Ground-state bootstrap of a soft mode with two components

On the whole of ℝ², with ħ = 1, H = ½(p_x² + p_y²) + V and
  V = 0.5(x² + y²) + 0.5(x² + y²)² + x²y² + 3x².
Bound the ground energy E₀ on both sides.

Bounds, including derived ones, are rounded outwards (lower ones down, upper ones up). Widths and growth factors come from the printed numbers, and keep two significant digits.

Expanded, V = 0.5x⁴ + 2x²y² + 0.5y⁴ + 3.5x² + 0.5y². The ground state is invariant under y → −y and x → −x. The partial derivatives of V are
  V_x = 2x³ + 4xy² + 7x
  V_y = 4x²y + 2y³ + y
Stationarity, ⟨[H, O]⟩ = 0, gives
  O = xp_x: ⟨p_x²⟩ = 2⟨x⁴⟩ + 4⟨x²y²⟩ + 7⟨x²⟩
  O = yp_y: ⟨p_y²⟩ = 4⟨x²y²⟩ + 2⟨y⁴⟩ + ⟨y²⟩
So E₀ = ⟨ε⟩, with ε = 1.5x⁴ + 6x²y² + 1.5y⁴ + 7x² + y².

Every state has ⟨O†O⟩ ≥ 0, and the ground state also has ⟨O†[H, O]⟩ ≥ 0, as O cannot lower its energy. For O = ∂_x + W, with a polynomial W, these are ⟨P⟩ ≥ 0 and ⟨N⟩ ≥ 0, where
  P = xV_x + W² − W_x, N = ½V_xx − 2WV_x + 0.5|∇W|², and likewise in the other variables.

From below:
  O = ∂_x + 2.8x: P₁ = 2x⁴ + 4x²y² + 14.84x² − 2.8
  O = ∂_y + 1.4y: P₂ = 4x²y² + 2y⁴ + 2.96y² − 1.4
  ε − 0.5P₁ − 0.5P₂ = 0.5x⁴ + 2x²y² + 0.5y⁴ − 0.42x² − 0.48y² + 2.1
This equals 1.98 + 1.1x²y² + vᵀGv, where the positive pivots of G's Gaussian elimination show that it is a sum of squares:
  v = (y², x², 1), G = [0.5, 0.45, −0.24; 0.45, 0.5, −0.21; −0.24, −0.21, 0.12], pivots ≈ 0.50, 0.095, 0.0044
Hence E₀ ≥ 1.98.

From above:
  O = ∂_x + 3.2x: N₃ = −12.8x⁴ − 25.6x²y² − 41.8x² + 2y² + 8.62
  O = ∂_y + 2.1y: N₄ = −16.8x²y² − 8.4y⁴ + 2x² − 1.2y² + 2.705
  −ε − 0.16N₃ − 0.27N₄ = 0.548x⁴ + 2.632x²y² + 0.768y⁴ − 0.852x² − 0.996y² − 2.10955
This equals −2.45 + 1.4x²y² + vᵀGv:
  v = (y², x², 1), G = [0.768, 0.616, −0.498; 0.616, 0.548, −0.426; −0.498, −0.426, 0.34045], pivots ≈ 0.77, 0.054, 0.0044
Hence E₀ ≤ 2.45.

From below:
  O = ∂_x + 2.7x + 0.24x³ + 0.55xy²: P₅ = 0.0576x⁶ + 0.264x⁴y² + 0.3025x²y⁴ + 3.296x⁴ + 6.97x²y² + 13.57x² − 0.55y² − 2.7
  O = ∂_x + 2.7x + 0.22x³ + 0.56xy²: N₆ = −0.88x⁶ − 4x⁴y² − 4.48x²y⁴ − 13.6622x⁴ − 28.4432x²y² + 0.1568y⁴ − 33.018x² + 3.512y² + 7.145
  O = ∂_y + 1.4y + 0.58x²y + 0.35y³: P₇ = 0.3364x⁴y² + 0.406x²y⁴ + 0.1225y⁶ + 5.624x²y² + 2.98y⁴ − 0.58x² + 1.91y² − 1.4
  O = ∂_y + 1.4y + 0.5x²y + 0.37y³: N₈ = −4x⁴y² − 4.96x²y⁴ − 1.48y⁶ + 0.125x⁴ − 11.145x²y² − 5.72395y⁴ + 2.7x² + 1.754y² + 1.48
  ε − 0.64P₅ − 0.045N₆ − 0.59P₇ − 0.049N₈ = 0.002736x⁶ + 0.008564x⁴y² + 0.0115x²y⁴ + 0.000245y⁶ − 0.000766x⁴ + 0.047089x²y² + 0.01521755y⁴ + 0.01091x² − 0.018886y² + 2.159955
This equals 2.153 + 0.000245y⁶ + 0.05x²y² + Σ vᵀGv:
  v = (y², 1), G = [0.01521755, −0.009443; −0.009443, 0.006955], pivots ≈ 0.015, 0.0011
  v = (xy², x³, x), G = [0.0115, 0.004282, −0.0014555; 0.004282, 0.002736, −0.000383; −0.0014555, −0.000383, 0.01091], pivots ≈ 0.012, 0.0011, 0.011
Hence E₀ ≥ 2.153.

Give weight 1 to x and y and weight 2 to each momentum. Both conditions, for all O up to a total weight, and stationarity, for products of two such O, form a semidefinite program in the moments. Its least and greatest ⟨H⟩ bound E₀, and its duals are checked exactly. The width between the bounds is relative to the zero-point energy, E₀ − min V ≈ 2.17.

constraints | free moments | lower | upper | width | seconds
⟨V⟩ with position moments only | 5 | 0 | none | — | 0.01
weight 2, without ⟨O†[H, O]⟩ ≥ 0 | 5 | 1.99 | none | — | 0.02
weight 2 (8 operators) | 5 | 1.99 | 2.44 | 0.21 | 0.03
weight 3 (16 operators) | 10 | 2.16466 | 2.176 | 0.0052 | 0.05
weight 4 (30 operators) | 16 | 2.1652863 | 2.165332 | 2.1×10⁻⁵ | 0.08
weight 5 (50 operators) | 25 | 2.16528845 | 2.16528849 | 1.8×10⁻⁸ | 0.2

Trial states give E₀ ≤ 2.1681 (Hartree product) and E₀ ≤ 2.16528846 (44 oscillator states a variable). The bootstrap's upper bound passes the first at weight 4.

With constraints left out at weight 4, each bound's distance from the opposite end of the best interval, [2.16528845, 2.16528846], grows by the factor in brackets:

restriction | lower | upper
momenta appear in no product | 2.1627 (×1200) | 2.34 (×4000)
no O above weight 2 mixes variables | 2.1624 (×1300) | 2.176 (×250)
⟨O†O⟩ only without momenta | 2.118 (×22000) | 2.1696 (×99)
no O of weight 4 acts on x | 2.16516 (×59) | 2.1708 (×130)
no O of weight 4 acts on y | 2.16486 (×200) | 2.1751 (×230)

The same constraints bound other means. The further columns are uncertified.

mean of | certified at weight 4 | a loose optimum at weight 2, without ⟨O†[H, O]⟩ ≥ 0 | Hartree product state
x² | [0.16647, 0.16649] | 0.1762 | 0.17
y² | [0.28014, 0.28024] | 0.35 | 0.28
x²y² | [0.04397, 0.04401] | 0 within 10⁻⁴ | 0.046
x⁴ | [0.08194, 0.08196] | 0.09258 | 0.081
p_x² | [1.50521, 1.50526] | 1.42 | 1.51

The loose optimum has ⟨x⁴⟩/⟨x²⟩² = 2.98, while the true ratio is in [2.956, 2.958]. O = y − 0.05x²y − 0.05y³ has zero mean, ⟨O[H, O]⟩ ≤ 0.4529 and ⟨O²⟩ ≥ 0.2544, so E₁ − E₀ ≤ 1.781 (diagonalization gives 1.779). The harmonic approximation min V + ½Σω, with min V ≈ 0 and ω ≈ 1, 2.65, gives 1.825, which is provably too low.